The bottom of a frustrated band on an infinite decorated chain of three sites per cell

The operator cᵢ† puts a particle on site i. H is the sum of h over all shifts of the site numbers by multiples of 3. Enclose the lowest one-particle energy E₀ for
  (a) h = (2c₁†c₃ + c₁†c₅ − c₂†c₃ + 2c₃†c₄ + c₃†c₅ + c₃†c₆ + h.c.) + c₁†c₁ + 2c₂†c₂ + 2c₃†c₃
  (b) h = (c₁†c₃ + 2c₁†c₅ + 2c₂†c₃ + c₃†c₄ + c₃†c₅ + c₃†c₆ + h.c.) + 2c₁†c₁ + c₂†c₂
  (c) h = (2c₁†c₃ + 2c₁†c₅ + 2c₂†c₃ + 2c₃†c₄ + 2c₃†c₅ + 2c₃†c₆ + h.c.) + 2c₂†c₂ − c₃†c₃
  (d) h = (−c₁†c₃ + c₁†c₅ − 2c₂†c₃ − 2c₃†c₄ − 2c₃†c₅ − c₃†c₆ + h.c.) + 2c₂†c₂ + c₃†c₃

Bounds, including intermediate ones, are rounded outwards (lower ones down, upper ones up). Percentages come from the rounded numbers as printed.

(a) For amplitudes that gain a phase z = exp(ik) per cell, H becomes
  [1, z, 2 + 2z⁻¹]
  [z⁻¹, 2, −1 + z⁻¹]
  [2 + 2z, −1 + z, 2 + z + z⁻¹]
Making every hopping negative can only lower E₀, as replacing ψ by |ψ| shows. The least ratio Hψ/ψ of any positive ψ is then a lower bound (Barta). With all hoppings negative and z = 1, (5, 3, 6) goes to (−22, −11, −26), so E₀ ≥ −22/5 = −4.4.

With the true signs, and x = cos k in [−1, 1], the leading minors of H + 2 are
  3
  11
  −8x² − 4x + 14 ≥ 2, least at x = 1
The last is never negative and the others are positive, so by Sylvester's criterion E₀ ≥ −2. But det(H + 1.9) = −8x² − 4.78x + 11.209 is −1.571 at x = 1, so a level lies below −1.9.

Hence −2 ≤ E₀ ≤ −1.9, a gap of 2.8% of the upper bound's depth below the spectrum's mean (at 5/3). Numerically (uncertified) E₀ ≈ −1.9449, so the lower bound has 55% of the slack.

(b) Now H(z) is
  [2, 2z, 1 + z⁻¹]
  [2z⁻¹, 1, 2 + z⁻¹]
  [1 + z, 2 + z, z + z⁻¹]
With all hoppings negative and z = 1, (3, 4, 6) goes to (−14, −20, −30), so E₀ ≥ −5.

With the true signs, the leading minors of H + 2.8 are
  4.8
  14.24
  16x² + 13.68x + 4.272 ≥ 1.3479, least at x ≈ −0.428
So E₀ ≥ −2.8. But det(H + 2.7) = 16x² + 12.58x + 1.253 is −1.219 at x = −0.4, so a level lies below −2.7.

Hence −2.8 ≤ E₀ ≤ −2.7, a gap of 2.7% of the upper bound's depth below the spectrum's mean (at 1). Numerically E₀ ≈ −2.7483, so the lower bound has 52% of the slack.

(c) Now H(z) is
  [0, 2z, 2 + 2z⁻¹]
  [2z⁻¹, 2, 2 + 2z⁻¹]
  [2 + 2z, 2 + 2z, −1 + 2z + 2z⁻¹]
With all hoppings negative and z = 1, (5, 5, 9) goes to (−46, −36, −85), so E₀ ≥ −85/9 ≥ −9.45.

With the true signs, the leading minors of H + 5.1 are
  5.1
  32.21
  32x² + 63.24x + 34.461 ≥ 3.2164, least at x ≈ −0.988
So E₀ ≥ −5.1. But det(H + 5) = 32x² + 60x + 28 is −0.08 at x = −0.9, so a level lies below −5.

Hence −5.1 ≤ E₀ ≤ −5, a gap of 1.9% of the upper bound's depth below the spectrum's mean (at 1/3). Numerically E₀ ≈ −5.0038, so the lower bound has 96% of the slack.

(d) Now H(z) is
  [0, z, −1 − 2z⁻¹]
  [z⁻¹, 2, −2 − 2z⁻¹]
  [−1 − 2z, −2 − 2z, 1 − z − z⁻¹]
With all hoppings negative and z = 1, (2, 2, 3) goes to (−11, −10, −17), so E₀ ≥ −17/3 ≥ −5.67.

With the true signs, the leading minors of H + 4.7 are
  4.7
  30.49
  16x² − 113.38x + 98.693 ≥ 1.313, least at x = 1
So E₀ ≥ −4.7. But det(H + 4.6) = 16x² − 109.92x + 90.616 is −3.304 at x = 1, so a level lies below −4.6.

Hence −4.7 ≤ E₀ ≤ −4.6, a gap of 1.8% of the upper bound's depth below the spectrum's mean (at 1). Numerically E₀ ≈ −4.6722, so the upper bound has 72% of the slack.